Weighted clusters for the spin-1/2 Heisenberg model on the bond-decorated square-octagon lattice, J = (1, 1)

Spins 1/2 sit on the infinite square-octagon lattice with an extra site on every bond. Its 2D cell has ten sites (A1 to A4, B1 to B4, C1, C2), and C1(0,1) is C1 shifted by (0,1) cells. Each cell's twelve bonds form two symmetry classes:
class 1, J₁ = 1: A1–B1, A1–B2, A2–B1, A2–B3, A3–B3, A3–B4, A4–B2, A4–B4 (making octagons)
class 2, J₂ = 1: A1–C1, A2–C2, A3–C1(0,1), A4–C2(1,0) (making three-site paths)
H = Σ J Sᵢ·Sⱼ counts each bond once, with ħ = 1. Bound the ground-state energy per site, e.

Bounds are rounded outwards (lower ones down, upper ones up), and a tiny safety margin can shift even round values. Unless stated otherwise, gaps and percentages come from the printed numbers.

Let c₁, c₂ be the means of ⟨S·S⟩ over each class. Then e = 0.8 c₁ + 0.4 c₂. Adding angular momenta shows 2c₁ + c₂ ≥ −5/4 on a three-arm star (A1, B1, B2, C1). Multiplying by 0.4 gives e ≥ −0.5000.

Any state bounds e from above. These repeat a unit along the given cell vectors, perhaps with commuting or disjoint gates on top, so that interval arithmetic can evaluate them on the infinite lattice.
optimized unit | repeated by | e ≤
ten unentangled spins | (1,0) (0,1) | −0.3 + 10⁻⁶
ten spins with 12 commuting gates exp(−iθSᶻSᶻ), one a bond, in local axes | (1,0) (0,1) | −0.4423
one 10-site cluster | (1,0) (0,1) | −0.4400
two 10-site clusters joined by four 4-site gates | (1,1) (1,−1) | −0.4621

For Anderson's cluster bound, spread one cell's total couplings, 8 for c₁ and 4 for c₂, over the matching terms in a cluster, to make an operator W. Averaged over its symmetry copies, ⟨W⟩ = 10e in the ground state, so e ≥ λ/10 for its lowest eigenvalue λ. The weights can be tuned, and other terms added with weights that cancel over equivalent places, since neither changes that average. These are six of 46 clusters tried with tuned weights, each the best trade-off of bound and simplicity in its size range, except IV, picked as a weaker contrast:
I, A1 with its three neighbours: A1, C1, B1, B2
II, a class-1 bond with its three neighbours and three further sites: A1, B1, B2, C1, A2, B3, C2, A3(0,−1)
III, A1 with its three neighbours and seven further sites: A1, C1, A3(0,−1), B1, B2, A2, A4, B3, B4, C2, C2(1,0)
IV, C1 with its two neighbours and eight further sites: C1, A1, A3(0,−1), B1, B2, B3(0,−1), B4(0,−1), A2, A4, A2(0,−1), A4(0,−1)
V, A1 with its three neighbours and nine further sites: A1, C1, A3(0,−1), B1, B2, A2, A4, B3, B4, B3(0,−1), B4(0,−1), C2, C2(1,0)
VI, a class-1 octagon with its four neighbours and four further sites: A1, B1, A2, B3, A3, B4, A4, B2, C1, C2, C1(0,1), C2(1,0), A1(0,1), A2(1,0), A3(0,−1), A4(−1,0)

The table has certified lower bounds on e, with the number of free weights in brackets. The gap is from a row's best bound to the best trial state's energy, relative to that energy's magnitude, 0.4621.
cluster | sites | bonds by class | equal weights | tuned weights | added pair terms | added four-site terms | gap | seconds
I | 4 | 2+1 | −0.5001 | none free | none free | none free | 8.2% | <0.1
II | 8 | 4+3 | −0.5231 | −0.4867 (5) | −0.4822 (13) | −0.4818 (67) | 4.3% | 0.4
III | 11 | 6+4 | −0.5051 | −0.4818 (4) | −0.4782 (13) | −0.4775 (140) | 3.3% | 41
IV | 11 | 8+2 | −0.5521 | −0.4856 (1) | none free | none free | 5.1% | 0.2
V | 13 | 8+4 | −0.4848 | −0.4770 (5) | −0.4695 (17) | not run | 1.6% | 2
VI | 16 | 8+8 | −0.5298 | −0.4763 (1) | none free | not run | 3.1% | 16
On V, tuned weights close 34% of the gap from −0.4848 and added pair terms 33%.

Number the sites of V from 1 to 13. Each row's terms share its weight evenly.
for | terms | equal weight | mean in a ground state of that W | tuned weight
c₁ | 1–4, 1–5 | 2 | −0.394 | 3.9
c₁ | 3–10, 3–11 | 2 | −0.445 | 1.1
c₁ | 4–6, 5–7 | 2 | −0.332 | 1.9
c₁ | 6–8, 7–9 | 2 | −0.445 | 1.1
c₂ | 1–2 | 1 | −0.394 | 1.9
c₂ | 2–3 | 1 | −0.332 | 1
c₂ | 6–12, 7–13 | 2 | −0.445 | 1.1
Equal weights let c₁ be −0.445 on 3–10 but −0.332 on the equivalent 4–6. Tuning gives these two terms the weights 0.55 and 0.95, and both means become −0.398 in a mixture of the tuned W's lowest states. For total Sᶻ = 1/2, 3/2, 5/2, 7/2, 9/2, W's lowest levels are −4.7702, −4.7702, −4.7702, −3.7454, −2.4545, and no other sector goes below the least of them. With these rounded weights, interval Cholesky factorization proves W ≥ −4.7703, so e ≥ −0.4771. The table's −0.4770 comes from a separate certificate, with the weights tuned to seven decimals.

That optimum still tells apart operators that the lattice makes equivalent. Added terms equalize the sets (a), (b) and (c) in turn, each the best of up to four tried, using seven of the twelve further free weights.
set | added terms | mean just before its turn | weight
(a) | S·S on 2–4, 2–5 | 0.208 | −1.13
(a) | S·S on 2–10, 2–11 | 0.209 | 0.2
(a) | S·S on 4–12, 5–13 | 0.209 | 0.07
(a) | S·S on 8–12, 9–13 | 0.250 | 0.86
(b) | S·S on 4–5 | 0.204 | 0.03
(b) | S·S on 4–8, 5–9 | 0.204 | 0.26
(b) | S·S on 8–9 | 0.181 | −0.49
(b) | S·S on 10–11 | 0.250 | 0.2
(c) | S·S on 1–10, 1–11 | −0.151 | 0.45
(c) | S·S on 3–4, 3–5 | −0.168 | −0.45
The seven earlier weights are now 3.32, 0.62, 2.31, 1.75, 1.61, 0.8, 1.59. With this rounding, W ≥ −4.7192, so e ≥ −0.4720, a gain of 0.0051. With unrounded weights, the three steps bring 57%, 35% and 8% of the gain. The table's −0.4695 comes from a separate certificate, with all 17 free weights tuned to seven decimals.

The best lower bound is the table's entry for V with added pair terms, whose certificate isn't printed. So −0.4695 ≤ e ≤ −0.4621, which is 0.1621 to 0.1695 below the unentangled state's −0.3. Quantum Monte Carlo on 1000 sites at temperature 1/40 gives an uncertified −0.4649 ± 0.0001, 62% of the way from the lower bound to the upper.
uncertified mean | optimum of cluster V | best trial state | difference × coefficient in e
c₁ | −0.3911 | −0.3906 | 0.0004
c₂ | −0.3914 | −0.3742 | 0.0069
The last column adds up to 0.0073, which differs from cluster V's gap of 0.0074 owing to rounding.

Retuning cluster V, without added terms, at other values of J₂ gives these bounds, beside its uncertified means:
J₂ | e ≥ | c₁ | c₂
0.25 | −0.3787 | −0.45 | −0.21
0.5 | −0.4048 | −0.43 | −0.31
0.75 | −0.4387 | −0.41 | −0.37
1.25 | −0.5178 | −0.39 | −0.42
1.5 | −0.5603 | −0.38 | −0.43
2 | −0.6489 | −0.36 | −0.45
Used as a trial state at another J₂, the original ground state has energy e + (0.4 c₂)(J₂ − 1), which can't be below that row's bound. Since e ≤ −0.4621, J₂ = 2 gives c₂ ≥ (−0.6489 + 0.4621)/0.4 ≥ −0.467 and J₂ = 0.5 gives c₂ ≤ (−0.4048 + 0.4621)/(−0.2) ≤ −0.286.